The transverse-field Ising model on a 4×4 grid, at Γ = 3

With Pauli matrices on 16 sites, H = C − Γ Σ Xᵢ and C = Σ J ZᵢZⱼ over 24 bonds:
J = 2 on 2–3, 5–9, 8–12, 14–15
J = 1 on 6–7, 6–10, 7–11, 10–11
J = −1 on 1–2, 1–5, 2–6, 3–4, 3–7, 4–8, 5–6, 7–8, 9–10, 9–13, 10–14, 11–12, 11–15, 12–16, 13–14, 15–16
Bound the lowest energy E₀.

Bounds are rounded outwards (lower ones down, upper ones up), and the values g(b) are rounded down before they are summed. Errors come from the printed bounds.

C is least, −28, in 2 configurations, such as {3,4,7,8,9,10,13,14} down. So −28 − 16×3 = −76 ≤ E₀ ≤ −48, the energy with every X = 1. Give each site half of its bonds' energy, of size at most ½Σ|J|. Xᵢ anticommutes with that, so E₀ ≥ −4×√(3² + 1²) − 12×√(3² + 2²) ≥ −55.916.

No off-diagonal element is positive, so E₀ ≥ min Hψ/ψ over configurations, for any ψ > 0 (Barta). Take ψ = r^(C/2) with r = 0.8545. If flipping site i raises C by 2bᵢ, then Hψ/ψ = Σ g(bᵢ) with g(b) = −b/2 − 3×0.8545ᵇ, which is at least −3.6 at b = 4, −3.191 at 2, −3 at 0, −3.109 at −2, −3.627 at −4. The worst configuration at each value of C:
C | configurations | down spins of the worst | Hψ/ψ
−28 | 2 | {3,4,7,8,9,10,13,14} | 12g(4) + 4g(2) ≥ −55.964
−24 | 8 | {3,4,7,8,9,10,14} | 10g(4) + 5g(2) + g(−2) ≥ −55.064
−20 | 84 | {3,4,7,8,9,10,13} | 9g(4) + 4g(2) + 2g(0) + g(−4) ≥ −54.791
−16 | 548 | {3,4,5,7,8,9,10,14} | 8g(4) + 4g(2) + g(0) + 2g(−2) + g(−4) ≥ −54.409
−12 | 2200 | {3,4,7,8,10,13} | 7g(4) + 3g(2) + 3g(0) + g(−2) + 2g(−4) ≥ −54.136
−8 | 7272 | {3,4,5,7,8,9,14} | 6g(4) + 3g(2) + 3g(0) + g(−2) + 3g(−4) ≥ −54.163
−4 | 13,586 | {3,4,6,7,8,10,13} | 4g(4) + 5g(2) + g(0) + 3g(−2) + 3g(−4) ≥ −53.563
0 | 18,136 | {1,4,6,7,8,10,13,14} | 5g(4) + g(2) + 4g(0) + g(−2) + 5g(−4) ≥ −54.435
4 | 13,586 | {3,4,6,7,8,10,11,13} | 2g(4) + 5g(2) + g(0) + 3g(−2) + 5g(−4) ≥ −53.617
8 | 7272 | {1,4,6,7,8,10,13} | 3g(4) + g(2) + 3g(0) + 3g(−2) + 6g(−4) ≥ −54.08
12 | 2200 | {2,3,5,8,9,14} | 2g(4) + g(2) + 3g(0) + 3g(−2) + 7g(−4) ≥ −54.107
16 | 548 | {1,4,6,7,8,10,11,13} | g(4) + 2g(2) + g(0) + 4g(−2) + 8g(−4) ≥ −54.434
20 | 84 | {2,3,5,8,9,12,14} | g(4) + 2g(0) + 4g(−2) + 9g(−4) ≥ −54.679
24 | 8 | {1,4,6,7,10,11,13} | g(2) + 5g(−2) + 10g(−4) ≥ −55.006
28 | 2 | {2,3,5,8,9,12,14,15} | 4g(−2) + 12g(−4) ≥ −55.96
So Barta's bound is E₀ ≥ −55.964.

The eigenvector certifies −51.29872 ≤ E₀ ≤ −51.29871. It has mean X ≈ 0.91, and weight ≈ 0.0074 on the 2 minima of C. Optimized Barta and Rayleigh bounds, with sizes counted after symmetry, and errors from that upper end relative to the 3.29871 that it gains below −48:
  log ψ ∝ C (1 parameter, 0.1 s): −55.956 (141%) and −51.150 (4.5%)
  a weight per bond (4 parameters, 0.1 s): −55.745 (135%) and −51.158 (4.3%)
  + ZᵢZⱼ at distance 2 (10 parameters, 0.3 s): −52.581 (39%) and −51.279 (0.60%)
  + all ZᵢZⱼ (21 parameters, 0.8 s): −51.784 (15%) and −51.2960 (0.082%)
  + any function of each bᵢ (24 parameters, 0.5 s): −51.552 (7.7%) and −51.2974 (0.040%)
Minimizing ⟨H⟩ subject only to ⟨O†O⟩ ≥ 0 needs no enumeration. It gives −51.544 (7.4%; 66 moments) with O spanned by 1 and single Paulis, −51.544 (7.4%; 142 moments) with bond ZZ too and −51.317 (0.55%; 946 moments, 2 s) with all bond strings.

The two simple lower bounds at other fields, each retuned:
Γ | anticommutation ≥ | r | Barta ≥ | E₀ ≤
0.25 | −28.31 | 0.49 | −28.42 | −28.15
1 | −32.49 | 0.6921 | −32.67 | −30.49
10 | −162.58 | 0.9515 | −162.59 | −160.90